Partition function of an Ising spin glass on the complete graph of 8 sites

Spins σ = ±1 on sites a to h have H = −ΣJσσ′ over 28 bonds.
J = 1: ac, ad, ae, af, ag, ah, bc, be, bg, bh, ce, cf, cg, df, dh, ef, eh, fg, fh
J = −1: ab, bd, bf, cd, ch, de, dg, eg, gh
Bound ln Z at kT = 2.

Bounds are rounded outwards (lower ones down, upper ones up), and the gaps between them come from the printed numbers.

As a trial state, keep only the tree ac, ae, af, bg, cg, dg, fh. Correlations multiply along it, with t = tanh(1/2) = 0.4621, so the other bonds' J⟨σσ⟩ are: ab via cg, −t³; ad via cg, −t³; ag via c, t²; ah via f, t²; bc via g, t²; bd via g, t²; be via gca, t⁴; bf via gca, −t⁴; bh via gcaf, t⁵; cd via g, t²; ce via a, t²; cf via a, t²; ch via af, −t³; de via gca, t⁴; df via gca, −t⁴; dh via gcaf, −t⁵; ef via a, t²; eg via ac, −t³; eh via af, t³; fg via ac, t³; gh via caf, −t⁴. Gibbs–Bogoliubov adds (8t² − 2t³ − t⁴)/T to 8 ln 2 + 7 ln cosh(1/2), so ln Z ≥ 7.118. Retuning the tree's correlations gives 7.775, with ae moving most, to 0.93.

If a random tree contains each bond with probability ρ, then H is the mean of tree models with couplings J/ρ, and convexity bounds ln Z from above. With the four trees
af, bd, bf, cf, cg, ch, de
ac, ad, ae, bh, dg, dh, fh
ab, ah, bc, be, df, fg, gh
ag, bg, cd, ce, ef, eg, eh
equally likely, ln Z ≤ 8 ln 2 + 7 ln cosh(2) ≤ 14.821. Over all 262,144 spanning trees, ρ is the effective resistance: 1/4 on every bond. That gives 14.821.

Any n sites can hold Σρ ≤ n − 1, and within that limit the best ρ evens out |J|/ρ. The densest part is the whole graph, with Σ|J| = 28 for seven tree bonds. So ln Z ≤ 8 ln 2 + 7 ln cosh(2) ≤ 14.821, whatever the signs.

Splitting Z by the relative signs of some spins merges them into one, which feels the sum of their fields. Each line bounds one branch's ln Z with its own best ρ, after any constant ΣJσσ′/T among the merged spins.
a = b: field 2c + 2e + 2g + 2h; −1/2 + 7 ln 2 + 6 ln cosh(23/12) ≤ 11.822
a = −b: field 2d + 2f; 1/2 + 7 ln 2 + 6 ln cosh(19/12) ≤ 10.941
a = b = g: field 3c − d + e + f + h; 1/2 + 6 ln 2 + 5 ln cosh(17/10) ≤ 9.8573
a = b = −g: field c + d + 3e − f + 3h; −3/2 + 6 ln 2 + 5 ln cosh(19/10) ≤ 8.8038
a = −b = g: field c + d − e + 3f − h; 1/2 + 6 ln 2 + 5 ln cosh(17/10) ≤ 9.8573
a = −b = −g: field −c + 3d + e + f + h; 1/2 + 6 ln 2 + 5 ln cosh(17/10) ≤ 9.8573
a = b = g = c: field −2d + 2e + 2f; 2 + 5 ln 2 + 4 ln cosh(3/2) ≤ 8.888
a = b = g = −c: field 2h; −1 + 5 ln 2 + 4 ln cosh(1) ≤ 4.201
a = b = −g = c: field 4e + 2h; −1 + 5 ln 2 + ln cosh(2) + ln cosh(3/2) + 2 ln cosh(5/4) ≤ 5.918
a = b = −g = −c: field 2d + 2e − 2f + 4h; −2 + 5 ln 2 + 4 ln cosh(2) ≤ 6.766
a = −b = g = c: field 4f − 2h; 1 + 5 ln 2 + ln cosh(2) + ln cosh(3/2) + 2 ln cosh(5/4) ≤ 7.918
a = −b = g = −c: field 2d − 2e + 2f; 5 ln 2 + 4 ln cosh(3/2) ≤ 6.888
a = −b = −g = c: field 2d + 2e + 2f; 5 ln 2 + 4 ln cosh(3/2) ≤ 6.888
a = −b = −g = −c: field 4d + 2h; 1 + 5 ln 2 + ln cosh(2) + ln cosh(3/2) + 2 ln cosh(5/4) ≤ 7.918
The table sums Z over these branches and those of further splits, giving each its own retuned tree for the lower bound. The spins are picked greedily for the upper bound, in an untimed search. Gaps are relative to ln Z − 8 ln 2, which by enumeration is 2.837.
spins merged | ln Z ≥ | ln Z ≤ | gap | time
ab | 8.176 | 12.169 | 141% | 0.07 s
abg | 8.230 | 11.066 | 100% | 0.1 s
abgc | 8.309 | 9.681 | 48% | 0.2 s
abgcf | 8.337 | 9.100 | 27% | 0.2 s

Of 56 rings of 3 bonds, 28 are frustrated; of 210 rings of 4 bonds, 108 are frustrated. Enumeration gives the levels −12 (×4), −10 (×8), −8 (×14), −6 (×24), … and ln Z = 8.382. Bethe's choice ρ = 1 gives 8.908. At other temperatures, without branching, ln Z is bounded as follows.
T | tree ≥ | exact | reweighted ≤
8 | 5.62 | 5.76 | 6.39
4 | 5.96 | 6.37 | 8.59
1 | 13.39 | 13.69 | 28.70
1/2 | 25.38 | 25.42 | 56.70